Using the spin of an open shell in a 2-RDM bound: 7 electrons in 6 orbitals of CH₂=CH···H···SCH₃ with H1 1.78 Å from C2 and 1.37 Å from S

The reacting complex CH₂=CH···H···SCH₃, with H1 1.78 Å from C2 and 1.37 Å from S, in a straight line. Bond lengths in Å: C2–C3 1.32. We keep 7 electrons in 6 localized ROHF/6-31G orbitals of the doublet, and freeze the other 34. Filled in the mean field: 1 = σ(H1–S), 2 = π(C2–C3), 3 = p(S). Half filled: 4 = sp(C2). Empty: 5 = π*(C2–C3), 6 = σ*(H1–S).

H = Σ h_pq E_pq + ½ Σ (pq|rs)(E_pq E_rs − δ_qr E_ps), where E_pq = a_p†a_q + b_p†b_q, and a and b annihilate up and down electrons. Our bounds are for this finite model, defined by these rounded integrals, with h_pq = h_qp, (pq|rs) = (qp|rs) = (rs|pq) and all others zero. Repulsion integrals under 2 were replaced by their mean field. All energies are in millihartree.
h11 = −2712, h22 = −1918, h33 = −2051, h44 = −2159, h55 = −1658, h66 = −1925, h14 = −8, h16 = −85, h23 = −6, h25 = −200, h35 = 2, h46 = −32
(11|11) = 587, (11|22) = 203, (11|33) = 380, (11|44) = 305, (11|55) = 208, (11|66) = 537, (22|22) = 451, (22|33) = 144, (22|44) = 384, (22|55) = 465, (22|66) = 218, (33|33) = 465, (33|44) = 201, (33|55) = 145, (33|66) = 363, (44|44) = 536, (44|55) = 411, (44|66) = 327, (55|55) = 502, (55|66) = 226, (66|66) = 537
(13|13) = 25, (14|14) = 33, (16|16) = 135, (24|24) = 18, (25|25) = 141, (26|26) = 2, (34|34) = 3, (36|36) = 17, (45|45) = 25, (46|46) = 45, (56|56) = 3
(11|14) = −43, (11|16) = 73, (11|25) = 36, (11|35) = −3, (11|46) = 41, (22|14) = 44, (22|16) = 26, (22|35) = 5, (22|46) = −65, (33|14) = −53, (33|16) = −58, (33|25) = 17, (33|35) = −7, (33|46) = 55, (44|14) = 65, (44|16) = 43, (44|25) = 103, (44|35) = 3, (44|46) = −87, (55|14) = 49, (55|16) = 27, (55|35) = 5, (55|46) = −74, (66|14) = −23, (66|16) = 89, (66|25) = 45, (66|35) = −3, (66|46) = 29
(12|24) = 3, (12|45) = 4, (13|24) = 2, (13|34) = −7, (13|36) = −18, (13|45) = 2, (14|16) = 28, (14|25) = 17, (14|35) = 2, (14|46) = −30, (15|24) = 4, (15|45) = 4, (16|25) = 8, (16|35) = 3, (16|46) = −16, (23|25) = 2, (24|26) = −6, (24|45) = 19, (24|56) = −6, (25|46) = −27, (26|45) = −6, (26|56) = 3, (34|36) = 6, (35|46) = −2, (45|56) = −8

How cheaply can we narrow the window on the energy E of the lowest doublet, and how much comes from its spin alone? The variational 2-RDM (two-electron reduced density matrix) lower bound, or bootstrap, is a semidefinite program. Its unknowns are the one- and two-body moments (expectation values), and it minimizes ⟨H⟩ under conditions that the true state meets. The moments that it finds, the minimizer, need not be those of any state. They can be taken real, and averaged over spin rotations and the changes of orbitals' signs that leave H unchanged. For an open shell, averaging over rotations makes the program smaller but the bound weaker. We start with the sum rules ⟨N⟩ = 7, ⟨E_pq N⟩ = 7⟨E_pq⟩ and ⟨S²⟩ = ¾, and with ⟨O†O⟩ ≥ 0 for every O that removes two electrons (the P condition), adds two (Q) or moves one (G). Our plan from the start is to take the state with Sz = S in place of the average over rotations. In the first step we compare that with some cheap conditions, and then we set a target for the gap. At each later step we try further conditions, going on to larger ones, up to a limit, if none gains much. We shortlist them by their results, and from that list keep the cheapest that meets the target, or else the cheapest that gains at least two thirds as much as the best.

For orbital 1, say, α1 = a1†a1, β1 = b1†b1, α1′ = 1 − α1, n1 = E11, m1 = 2 − n1, q1 = n1 − 1, S1 is its spin, and s1 and d1 project on single and double occupation. A configuration lists the number of electrons in each orbital. The upper bound comes from a trial state, here the lowest doublet eigenvector, at −9483.059. Its main configurations, with their weights rounded down, are 222100 93.3%, 202120 4.1%, 212110 1.1%, 022102 0.73%, 122101 0.28%, 022201 0.06%. Numbers are computed in floating point unless they are called proved. Proved bounds are rounded outwards. Unproved energies and gains can be off by 1 in their last digit, as we round them so that they add up. Working uses the printed numbers, an expectation value given without working uses the unrounded moments, and a 0 may be a small number rounded.

Step 1. P, Q and G give −9488.457, which leaves a gap of 5.398. We show a few of the moments, rounded, in units of 10⁻⁴. We mostly pick ones that differ a lot from the trial state's, or that a test below depends on.
moment | meaning | trial state | minimizer
d6 | σ*(H1–S) doubly occupied | 82 | 110
q4 | excess electrons in sp(C2) | 3 | 48
S2·S4 | spin correlation of π(C2–C3) and sp(C2) | −63 | 43
S4·S5 | spin correlation of sp(C2) and π*(C2–C3) | −58 | 38
S4·S6 | spin correlation of sp(C2) and σ*(H1–S) | −16 | −60
E52² | a pair from π(C2–C3) to π*(C2–C3) | −3985 | −4200
E52E64 | electrons from π(C2–C3) to π*(C2–C3) and from sp(C2) to σ*(H1–S) | 317 | 781
Against the trial state, the minimizer changes the terms of H that move no electrons by +5.82. Among the others, it saves most on moving a pair from π(C2–C3) to π*(C2–C3) (−3.03), then two electrons from π(C2–C3) and sp(C2) to π*(C2–C3) and σ*(H1–S) (−2.25), then a pair from σ(H1–S) to σ*(H1–S) (−1.90).

In this step we search separately for inequalities that involve the total spin, and reserve up to two numbered tests for them, even if other kinds of test promise more. To find the other numbered tests, we scan thousands of simple inequalities and equations at the minimizer, and pick a few that it breaks, favouring short ones with a large estimated gain.

(1) Let T = S2 + S5, the spin of π(C2–C3) and π*(C2–C3), and R = S − T. They must couple to spin ½, so T·S = ½(S² + T² − R²) is 0 if T² = 0, and otherwise has these ranges: T² = ¾, −¼ to ¾; T² = 2, −½ to 1. So T² − T·S ≥ 0.
⟨T·R⟩ = ⟨S1·S2 + S2·S3 + S2·S4 + S2·S6 + S1·S5 + S3·S5 + S4·S5 + S5·S6⟩ = −3 + (−2) + 43 + 1 + (−3) + (−4) + 38 + (−4) = 66
With T·S = T² + T·R, ⟨T² − T·S⟩ = ⟨−T·R⟩ = −66, which is impossible. The trial state gives 123. Mixing in 66/189 ≈ 35% of the trial state would repair it, so alone it can close at most that much of the gap.

(2) While σ*(H1–S) holds one electron, the other orbitals have spin 0 or 1, to make ½ in all. Then S6·S = ½(S² + S6² − (S − S6)²) is ¾ or −¼. So S6·S ≥ −¼ s6.
⟨S6·S⟩ = ⟨¾ s6 + S1·S6 + S2·S6 + S3·S6 + S4·S6 + S5·S6⟩ = ¾(7) + 4 + 1 + 0 + (−60) + (−4) ≈ −54
⟨¼ s6 + S6·S⟩ = ¼(7) + (−54) ≈ −52, which is impossible. The trial state gives 34. So alone it can close at most 52/86 ≈ 60% of the gap.

(3) The spin of sp(C2) can couple to σ*(H1–S) only while that holds one electron, and S4·S6 is −¾ in a singlet and ¼ in a triplet. So S4·S6 ≥ −¾ s6.
⟨¾ s6 + S4·S6⟩ = ¾(7) + (−60) ≈ −55, which is impossible. The trial state gives 17.1. So alone it can close at most 55/72.1 ≈ 76% of the gap.

Erdahl's T1 condition is ⟨O†O + OO†⟩ ≥ 0 for any sum O of products of three annihilators. The three-body terms cancel. T2 is like T1, but for products of a creator followed by two annihilators. T2′ extends T2 by letting each of its two squares add its own single annihilators, on any of the same orbitals, to O. Braces limit O to some orbitals. Three sets in braces give the orbitals for each of O's three factors. Doublet or quartet limits O to that spin.
A condition's cost is its number of Lagrange multipliers: one for an equation or inequality, and r(r + 1)/2 for each spin block with r rows, which makes 2034 for P, Q and G. Its least eigenvalue is that of its matrix at the current minimizer, in the moments' units, with a row for each distinct product of operators. Its gain is the rise in the bound when we add it and solve again.
Instead of averaging over rotations, we can take the member |ψ⟩ of the multiplet with Sz = S. Its up and down moments are then separate unknowns, the sum rules say that N↑ − 4, N↓ − 3 and S₊ = Σ a_p†b_p annihilate it, and each block has one change in Sz instead of one spin.
To search for good orbitals for a type of condition, we estimate the gains of many choices, solve with up to three of the most promising, and list the best. Other candidates may just take the orbitals of a numbered test. In all we solve with 15 conditions, and list 11.
condition | cost | least eigenvalue | gain
(2) alone | 1 | – | 0.091
(1) alone | 1 | – | 0.074
(3) alone | 1 | – | 0.151
(2) for every choice of orbitals | 6 | – | 0.108
(1) for every choice of orbitals | 15 | – | 0.145
(3) for every choice of orbitals | 30 | – | 0.200
T2 on {2,5}†{4,6}{1,2,5} | 378 | −230 | 2.539
T2′ on {2,4,5} | 606 | −247 | 1.847
doublet T2 on {2,4,5,6}†{4,6}{1,2,5} | 1176 | −230 | 2.862
T1 on {1,2,3,4}{1,2,5,6}{1,2,5,6} | 1411 | −197 | 3.744
P, Q and G for Sz = S | 5772 | – | 4.133
Taking Sz = S gains most in this table, but we put a low cap on the others' cost. Adding all of T1 instead would gain 4.291 at a cost of 2695. As planned, we take Sz = S from now on, and the gap falls to 1.265. We set a target of 0.3.

Step 2. The unit is now 10⁻⁵.
moment | meaning | trial state | minimizer
m1n6 | holes in σ(H1–S) times electrons in σ*(H1–S) | 3601 | 3814
n5n6 | electrons in π*(C2–C3) times electrons in σ*(H1–S) | 270 | 1333
α4 − β4 | spin density of sp(C2) | 97789 | 97574
α5 − β5 | spin density of π*(C2–C3) | 834 | 927
E52E64 | electrons from π(C2–C3) to π*(C2–C3) and from sp(C2) to σ*(H1–S) | 3166 | 5440

(4) In a doublet, the spins of π(C2–C3) and σ*(H1–S) are correlated equally along every axis, since S2·S6 − 3 S2z S6z has spin 2, which can't couple ½ to ½.
⟨S2·S6 − 3 S2z S6z⟩ = ⟨½ α2′α6 − ½ β2′α6 − ½ α2′β6 − a2†b6†b2a6 + ½ β2′β6⟩ = ½(186) − ½(508) − ½(146) − 3 + ½(307) = −83.5, which is impossible.

(5) X = β4 + β6 − β1′ takes integer values, so X(X − 1) ≥ 0.
⟨½X(X − 1)⟩ = ⟨β1′ − β1′β4 − β1′β6 + β4β6⟩ = 1228 − 527 − 926 + 198 = −27, which is impossible. The trial state gives 1.

We can ask that a few orbitals have a positive reduced density matrix, with only the electron numbers and spins that the other orbitals can complete. Its higher moments are new unknowns, shared with any other condition on those orbitals. Spin-resolved P, Q and G count only the part of O|ψ⟩ whose spin equals its Sz = M ≥ 0. With O′ = [S₊, O] and O″ = [S₊, O′], its squared norm is ⟨O†O⟩ − ⟨O′†O′⟩/(2M + 2) + ⟨O″†O″⟩/(2(2M + 2)(2M + 3)). The quadrupole sum rules say that all two-body operators of spin 2 have zero expectation in a doublet.
We solve with 14 conditions, and list 10.
condition | cost | least eigenvalue | gain
(5) alone | 1 | – | 0.008
(5) for every choice of orbitals | 20 | – | 0.008
quadrupole sum rules | 120 | – | 0.115
T2′ on {4,6} | 216 | −20 | 0.001
density matrix of {1,4,6} | 218 | – | 0.568
T2 on {2,5}†{4}{1,4,6} | 230 | −195 | 0.145
T1 on {2,4,5,6} | 620 | −170 | 0.211
spin-resolved Q | 786 | −48 | 0.048
spin-resolved P | 786 | −114 | 0.033
spin-resolved G | 3294 | −279 | 0.311
We keep the density matrix of {1,4,6}, and the gap falls to 0.697.

Step 3. The unit is now 10⁻⁴.
moment | meaning | trial state | minimizer
m2n5 | holes in π(C2–C3) times electrons in π*(C2–C3) | 1812 | 1822
n5n6 | electrons in π*(C2–C3) times electrons in σ*(H1–S) | 27 | 97
α3 − β3 | spin density of p(S) | 0 | 5
α4 − β4 | spin density of sp(C2) | 9779 | 9768
E52E64 | electrons from π(C2–C3) to π*(C2–C3) and from sp(C2) to σ*(H1–S) | 317 | 441

(6) This tests the amplitude for moving two electrons from sp(C2) and σ*(H1–S) to π*(C2–C3) with the T1 operators u = b2a5b5 and v = b2b4a6, writing (u,v) for ⟨u†v + vu†⟩.
(u,u) = ⟨β2α5β5 + β2′α5′β5′⟩ = ⟨β2′ − β2′α5 − β2′β5 + α5β5⟩ = 528 − 503 − 448 + 422 = −1, which is already impossible
(v,v) = ⟨β2β4α6 + β2′β4′α6′⟩ = ⟨β2′ − β2′β4 − β2′α6 + β4α6⟩ = 528 − 93 − 33 + 35 = 437
(u,v) = ⟨−a5†b5†b4a6⟩ = 41
For O = 12u − v, (O,O) = 144(−1) + 437 − 24(41) = −691, which is impossible. The trial state gives 248.

We solve with 12 conditions, and list 8.
condition | cost | least eigenvalue | gain
quadrupole sum rules | 120 | – | 0.107
T2′ on {3,5} | 216 | −0.08 | 0.000
density matrix of {2,4,5} | 218 | – | 0.091
T2 on {1,4,6}†{2,5}{2,5} | 252 | −12 | 0.175
T1 on {2,4,5,6} | 620 | −16 | 0.179
spin-resolved P | 786 | −8.7 | 0.015
spin-resolved Q | 786 | −7.2 | 0.020
spin-resolved G | 3294 | −25 | 0.173
We keep T2 on {1,4,6}†{2,5}{2,5}, and the gap falls to 0.522.

Step 4. The unit is now 10⁻⁵.
moment | meaning | trial state | minimizer
n5n6 | electrons in π*(C2–C3) times electrons in σ*(H1–S) | 270 | 1066
q4n5 | excess electrons in sp(C2) times electrons in π*(C2–C3) | −30 | −91
α4 − β4 | spin density of sp(C2) | 97789 | 97688
α5 − β5 | spin density of π*(C2–C3) | 834 | 872
E52E64 | electrons from π(C2–C3) to π*(C2–C3) and from sp(C2) to σ*(H1–S) | 3166 | 4182
Against the trial state, the minimizer changes the terms of H that move no electrons by +0.86. Among the others, it saves most on moving two electrons from π(C2–C3) and sp(C2) to π*(C2–C3) and σ*(H1–S) (−0.52), then a pair from σ(H1–S) to σ*(H1–S) (−0.21).

(7) In a doublet, the spins of π(C2–C3) and π*(C2–C3) are correlated equally along every axis, since 3 S2z S5z − S2·S5 has spin 2, which can't couple ½ to ½.
⟨3 S2z S5z − S2·S5⟩ = ⟨−½ α2′α5 + ½ β2′α5 + ½ α2′β5 + a2†b5†b2a5 − ½ β2′β5⟩ = −½(4484) + ½(5009) + ½(4204) + (−157) − ½(4460) = −22.5, which is impossible.

(8) This tests the amplitude for moving an electron from sp(C2) to σ*(H1–S) with the T1 operators u = b2b4b5 and v = b2b5b6.
(u,u) = ⟨β2β4β5 + β2′β4′β5′⟩ = ⟨β2′ − β2′β4 − β2′β5 + β4β5⟩ = 5294 − 890 − 4460 + 45 = −11, which is already impossible
(v,v) = ⟨β2β5β6 + β2′β5′β6′⟩ = ⟨β2′ − β2′β5 − β2′β6 + β5β6⟩ = 5294 − 4460 − 171 + 148 = 811
(u,v) = ⟨b6†b4β2′ − b6†b4β5⟩ = −37 − 46 = −83
For O = 9u + v, (O,O) = 81(−11) + 811 + 18(−83) = −1574, which is impossible. The trial state gives 115.

We solve with 20 conditions, and list 12. From a long list like this one we also drop some at random, but never the best of all.
condition | cost | least eigenvalue | gain
(8) alone | 1 | – | 0.021
(8) with any coefficients | 3 | −19 | 0.021
quadrupole sum rules | 120 | – | 0.056
density matrix of {1,3,4} | 218 | – | 0.054
T1 on {2,4,5,6} | 620 | −92 | 0.099
spin-resolved Q | 786 | −31 | 0.023
spin-resolved P | 786 | −10 | 0.008
density matrices of {1,3,4}, {1,5,6}, {2,4,5} and {2,5,6} | 872 | – | 0.100
T2 on {2,4,5,6}†{2}{2,4,5} | 884 | −50 | 0.039
T2′ on {2,4,5} | 1896 | −27 | 0.012
T1 on {1,2,4,5,6} | 2660 | −129 | 0.262
spin-resolved G | 3294 | −162 | 0.112
We keep T1 on {1,2,4,5,6}, and the gap falls to 0.260.

That meets the target. All three spin-resolved conditions and the quadrupole sum rules, in place of our additions, would leave 0.828. Leaving out each addition in turn would lose 0.170, 0.024 and 0.262. So T2 on {1,4,6}†{2,5}{2,5}, the costliest that the target can spare, could now be dropped, which would save 252 and leave a gap of 0.284. For comparison, P, Q and G for Sz = S would leave 0.297 with all of T1 at a cost of 8610, or 0.007 with all of T2′ at a cost of 109632.

For the conditions that we kept, the Lagrange multipliers write H as a constant plus terms with nonnegative expectation values (a sum-of-squares certificate, too long to print). Rounding them and the trial state, checking in exact arithmetic and rounding the result outwards proves −9483.319 ≤ E ≤ −9483.058.
Evaluating the certificate in the trial state shows where the remaining gap is, rounded so as to add up: 0.015 in P, 0.028 in Q, 0.112 in G, 0.025 in the density matrix of {1,4,6}, 0.016 in T2 on {1,4,6}†{2,5}{2,5} and 0.064 in T1 on {1,2,4,5,6}.